Weighted clusters for the spin-1/2 Heisenberg model on the square-hexagon-dodecagon lattice with the short diagonals of its dodecagons, J = (1, 0.3, 0.6, 0.2)

Spins 1/2 sit on the infinite square-hexagon-dodecagon lattice with the short diagonals of its dodecagons. Its 2D cell has twelve sites (A1 to A12), and A9(1,0) is A9 shifted by (1,0) cells. Each cell's 30 bonds form four symmetry classes:
class 1, J₁ = 1: A1–A9(1,0), A2–A12(1,0), A3–A11(1,−1), A4–A10(0,1), A5–A6(−1,1), A7–A8(0,−1) (making dimers)
class 2, J₂ = 0.3: A1–A2, A3–A6, A4–A8, A5–A11, A7–A10, A9–A12 (making dimers)
class 3, J₃ = 0.6: A1–A3, A2–A8, A4–A11, A5–A12, A6–A7, A9–A10 (making dimers)
class 4, J₄ = 0.2: A1–A6, A1–A8, A2–A3, A2–A4, A3–A7, A4–A5, A5–A9, A6–A10, A7–A9, A8–A11, A10–A12, A11–A12 (short diagonals, making hexagons)
H = Σ J Sᵢ·Sⱼ counts each bond once, with ħ = 1. Bound the ground-state energy per site, e.

Bounds are rounded outwards (lower ones down, upper ones up). Gaps and percentages come from the printed numbers.

Let c₁, c₂, c₃, c₄ be the means of ⟨S·S⟩ over each class. Then e = 0.5 c₁ + 0.15 c₂ + 0.3 c₃ + 0.2 c₄. Adding angular momenta shows c₁ + c₂ ≥ −1 on a two-arm star (A1, A2, A9(1,0)), c₁ + c₃ ≥ −1 on a two-arm star (A1, A3, A9(1,0)), c₁ + 2c₄ ≥ −5/4 on a three-arm star (A1, A6, A8, A9(1,0)) and c₁ + c₂ + c₃ ≥ −5/4 on a three-arm star (A1, A2, A3, A9(1,0)). Multiplying by 0.1, 0.25, 0.1 and 0.05 and summing gives e ≥ −0.5375.

Any state bounds e from above. These repeat a unit along the given cell vectors, perhaps with commuting or disjoint gates on top, so that interval arithmetic can evaluate them on the infinite lattice.
optimized unit | repeated by | e ≤
twelve unentangled spins | (1,0) (0,1) | −0.2125 + 10⁻⁶
twelve spins with 30 commuting gates exp(−iθSᶻSᶻ), one a bond, in local axes | (1,0) (0,1) | −0.375 + 10⁻⁶
one 12-site cluster | (1,0) (0,1) | −0.4023
one 12-site cluster joined by two 4-site gates | (1,0) (0,1) | −0.4023

For Anderson's cluster bound, spread one cell's total couplings, 6 for c₁, 1.8 for c₂, 3.6 for c₃ and 2.4 for c₄, over the matching terms in a cluster, to make an operator W. Averaged over its symmetry copies, ⟨W⟩ = 12e in the ground state, so e ≥ λ/12 for its lowest eigenvalue λ. The weights can be tuned, and other terms added with weights that cancel over equivalent places, since neither changes that average. These are six of 48 clusters tried with tuned weights, each the best trade-off of bound and simplicity in its size range, except IV, picked as a weaker contrast:
I, A1 with its five neighbours: A1, A3, A2, A9(1,0), A8, A6
II, A1 with its five neighbours and two further sites: A1, A3, A2, A9(1,0), A8, A6, A12(1,0), A11(1,−1)
III, a hexagon with five of its twelve neighbours: A1, A3, A11(1,−1), A4(1,−1), A10(1,0), A9(1,0), A2, A12(1,0), A8(1,−1), A7(1,0), A5(1,−1)
IV, a square with its eight neighbours: A1, A2, A12(1,0), A9(1,0), A3, A8, A5(1,0), A10(1,0), A4, A6, A7(1,0), A11(1,0)
V, A1 with its five neighbours and seven further sites: A1, A3, A2, A9(1,0), A8, A6, A12(1,0), A10(1,0), A5(1,0), A11(1,−1), A5(1,−1), A7(1,0), A4(1,−1)
VI, a square with its eight neighbours and four further sites: A1, A2, A12(1,0), A9(1,0), A3, A8, A5(1,0), A10(1,0), A4, A6, A7(1,0), A11(1,0), A6(0,1), A7(0,1), A4(1,−1), A11(1,−1)

The table has certified lower bounds on e, with the number of free weights in brackets. The gap is from a row's best bound to the best trial state's energy, relative to that energy's magnitude, 0.4023.
cluster | sites | bonds by class | equal weights | tuned weights | added pair terms | added four-site terms | gap | seconds
I | 6 | 1+2+2+3 | −0.5507 | −0.4304 (4) | none free | none free | 7.0% | <0.1
II | 8 | 3+3+2+3 | −0.4364 | −0.4266 (7) | −0.4263 (13) | −0.4262 (49) | 5.9% | 0.3
III | 11 | 5+5+3+5 | −0.4369 | −0.4132 (14) | −0.4128 (42) | not run | 2.6% | 8
IV | 12 | 2+6+4+8 | −0.4617 | −0.4266 (2) | none free | none free | 6.0% | 0.7
V | 13 | 5+5+5+7 | −0.4355 | −0.4106 (18) | −0.4090 (57) | not run | 1.7% | 11
VI | 16 | 6+6+6+8 | −0.4170 | −0.4093 (4) | −0.4088 (11) | not run | 1.6% | 22
On VI, tuned weights close 52% of the gap from −0.4170 and added pair terms 3.4%. The 11 sites of III beat the 12 of IV by 0.0138.

Number the sites of III from 1 to 11. Each row's terms share its weight evenly.
for | terms | equal weight | mean in a ground state of that W | tuned weight
c₁ | 1–6 | 1.2 | −0.502 | 0.216
c₁ | 2–3 | 1.2 | −0.496 | 2.109
c₁ | 4–5 | 1.2 | −0.496 | 3.507
c₁ | 7–8 | 1.2 | −0.738 | 0.034
c₁ | 9–10 | 1.2 | −0.737 | 0.134
c₂ | 1–7 | 0.36 | −0.016 | 0.1
c₂ | 3–11 | 0.36 | 0.003 | 0.582
c₂ | 4–9 | 0.36 | −0.016 | 0.597
c₂ | 5–10 | 0.36 | −0.016 | 0.345
c₂ | 6–8 | 0.36 | −0.016 | 0.176
c₃ | 1–2 | 1.2 | −0.424 | 0.494
c₃ | 3–4 | 1.2 | −0.415 | 1.928
c₃ | 5–6 | 1.2 | −0.410 | 1.178
c₄ | 2–7 | 0.48 | −0.057 | 0.377
c₄ | 3–9 | 0.48 | −0.061 | 0.587
c₄ | 4–11 | 0.48 | −0.092 | 0.697
c₄ | 5–8 | 0.48 | −0.060 | 0.579
c₄ | 6–10 | 0.48 | −0.062 | 0.16
Equal weights let c₁ be −0.738 on 7–8 but −0.496 on the equivalent 4–5. Tuning gives these two terms the weights 0.034 and 3.5, and both means become −0.664 in a mixture of the tuned W's lowest states. For total Sᶻ = 1/2, 3/2, 5/2, 7/2, 9/2, W's lowest levels are −4.9576, −4.8926, −4.7365, −4.3134, −1.7100, and no other sector goes below the least of them. With these rounded weights, interval Cholesky factorization proves W ≥ −4.9576, so e ≥ −0.4132.

That optimum still tells apart operators that the lattice makes equivalent. Added terms equalize the set below, the best of up to four tried, using three of the 28 further free weights.
added terms | mean beforehand | weight
S·S on 7–10 | −0.066 | −0.067
S·S on 7–11 | −0.003 | 0.048
S·S on 8–9 | −0.074 | 0.056
S·S on 10–11 | −0.211 | −0.037
The 18 earlier weights are now 0.565, 1.183, 4.092, 0.102, 0.058, 0.02, 0.429, 0.555, 0.477, 0.319, 0.283, 1.79, 1.527, 0.119, 0.417, 0.822, 0.786, 0.256. With this rounding, W ≥ −4.9533, so e ≥ −0.4128, a gain of 0.0004.

The best lower bound is the table's entry for VI with added pair terms, whose certificate isn't printed. So −0.4088 ≤ e ≤ −0.4023, which is 0.1898 to 0.1963 below the unentangled state's −0.2125. Diagonalizing 12 sites with periods (1,0) (0,1) gives an uncertified −0.4084.
uncertified mean | optimum of cluster VI | best trial state | difference × coefficient in e
c₁ | −0.6720 | −0.6767 | −0.0024
c₂ | −0.0689 | −0.0238 | 0.0068
c₃ | −0.1795 | −0.1967 | −0.0052
c₄ | −0.0430 | −0.0074 | 0.0071
The last column adds up to 0.0063, which differs from cluster VI's gap of 0.0065 owing to rounding.

Retuning cluster V, without added terms, at other values of J₂ gives these bounds, beside its uncertified means:
J₂ | e ≥ | c₁ | c₂ | c₃ | c₄
−0.3 | −0.4354 | −0.57 | 0.17 | −0.28 | −0.20
−0.1 | −0.4205 | −0.61 | 0.13 | −0.26 | −0.17
0.1 | −0.4105 | −0.65 | 0.06 | −0.22 | −0.12
0.5 | −0.4232 | −0.66 | −0.19 | −0.15 | −0.02
0.7 | −0.4483 | −0.61 | −0.31 | −0.11 | −0.001
1.1 | −0.5322 | −0.47 | −0.51 | −0.06 | 0.02
Used as a trial state at another J₂, the original ground state has energy e + (0.5 c₂)(J₂ − 0.3), which can't be below that row's bound. Since e ≤ −0.4023, J₂ = 0.5 gives c₂ ≥ (−0.4232 + 0.4023)/0.1 ≥ −0.209 and J₂ = 0.1 gives c₂ ≤ (−0.4105 + 0.4023)/(−0.1) ≤ 0.082.